The transverse-field Ising model on an 8-site fragment of the face-centred cubic lattice, at Γ = 2

With Pauli matrices on 8 sites, H = C − Γ Σ Xᵢ and C = Σ J ZᵢZⱼ over 16 bonds:
J = 1 on 1–2, 1–3, 1–4, 2–3, 2–4, 3–4, 3–5, 3–6, 4–5, 4–6, 4–7, 5–6, 5–8, 6–7, 6–8, 7–8
Bound the lowest energy E₀.

Bounds are rounded outwards (lower ones down, upper ones up), and the values g(b) are rounded down before they are summed. Errors come from the printed bounds.

C is least, −8, in 2 configurations, such as {1,2,5,6,7} down, which frustrates 1–2, 3–4, 5–6, 6–7. So −8 − 8×2 = −24 ≤ E₀ ≤ −16, the energy with every X = 1. Give each site half of its bonds' energy, of size at most ½Σ|J|. Xᵢ anticommutes with that, so E₀ ≥ −4×√(2² + 1.5²) − √(2² + 2²) − 2×√(2² + 2.5²) − √(2² + 3²) ≥ −22.838. That ignores frustration. Sharing out only 0.55C, and bounding the rest by C's minimum, E₀ ≥ −0.45×8 − 4×√(2² + 0.825²) − √(2² + 1.1²) − 2×√(2² + 1.375²) − √(2² + 1.65²) ≥ −21.984.

No off-diagonal element is positive, so E₀ ≥ min Hψ/ψ over configurations, for any ψ > 0 (Barta). Take ψ = r^(C/2) with r = 0.827. If flipping site i raises C by 2bᵢ, then Hψ/ψ = Σ g(bᵢ) with g(b) = −b/2 − 2×0.827ᵇ, which is at least −3.64 at b = 6, −3.274 at 5, −2.936 at 4, −2.632 at 3, −2.368 at 2, −2.154 at 1, −2 at 0, −1.919 at −1, −1.925 at −2, −2.037 at −3, −2.276 at −4, −2.671 at −5, −3.252 at −6. The worst configuration at each value of C:
C | configurations | down spins of the worst | Hψ/ψ
−8 | 2 | {1,2,5,6,7} | g(4) + 2g(3) + g(2) + 4g(1) ≥ −19.184
−6 | 12 | {1,2,5,7} | g(4) + g(3) + g(2) + 4g(1) + g(−1) ≥ −18.471
−4 | 40 | {1,5,7} | g(4) + 2g(3) + g(1) + g(0) + 3g(−1) ≥ −18.111
−2 | 68 | {1,2,3,5,6,7} | g(6) + g(3) + g(1) + g(0) + 3g(−1) + g(−3) ≥ −18.22
0 | 54 | {1,2,4,5,6,7} | g(5) + g(3) + g(0) + 4g(−1) + g(−4) ≥ −17.858
2 | 28 | {5,7} | g(4) + g(3) + g(1) + g(−1) + g(−2) + 3g(−3) ≥ −17.677
4 | 24 | {4} | g(6) + 3g(−1) + g(−2) + 3g(−3) ≥ −17.433
6 | 12 | {3} | g(5) + 2g(−1) + g(−2) + 3g(−3) + g(−4) ≥ −17.424
8 | 6 | {5} | g(4) + g(−1) + 5g(−3) + g(−4) ≥ −17.316
10 | 8 | {1…7} | g(3) + g(−1) + g(−2) + 3g(−3) + g(−5) + g(−6) ≥ −18.51
16 | 2 | {} | 4g(−3) + g(−4) + 2g(−5) + g(−6) ≥ −19.018
So Barta's bound is E₀ ≥ −19.184.

The eigenvector certifies −17.45366 ≤ E₀ ≤ −17.45365. It has mean X ≈ 0.93, and weight ≈ 0.053 on the 2 minima of C. Optimized Barta and Rayleigh bounds, with sizes counted after symmetry, and errors from that upper end relative to the 1.45365 that it gains below −16:
  log ψ ∝ C (1 parameter): −19.162 (118%) and −17.405 (3.3%)
  a weight per bond (14 parameters): −18.253 (55%) and −17.424 (2.0%)
  + ZᵢZⱼ at distance 2 (21 parameters): −17.640 (13%) and −17.4520 (0.11%)
  + all ZᵢZⱼ (22 parameters): −17.604 (10%) and −17.45303 (0.043%)
  + any function of each bᵢ (37 parameters): −17.497 (3.0%) and −17.45354 (<0.01%)
Minimizing ⟨H⟩ subject only to ⟨O†O⟩ ≥ 0 needs no enumeration. It gives −17.536 (5.7%; 73 moments) with O spanned by 1 and single Paulis, −17.536 (5.7%; 185 moments) with bond ZZ too and −17.45423 (0.040%; 1094 moments, 0.7 s) with all bond strings.

The two simple lower bounds at other fields, each retuned, with wC shared out among the sites and the rest bounded by C's minimum:
Γ | w | anticommutation ≥ | r | Barta ≥ | E₀ ≤
0.25 | 0.05 | −9.77 | 0.564 | −8.76 | −8.16
1 | 0.3 | −15.00 | 0.739 | −12.61 | −10.67
3 | 0.85 | −28.98 | 0.8702 | −26.39 | −25.04
10 | 1 | −81.71 | 0.9537 | −80.87 | −80.36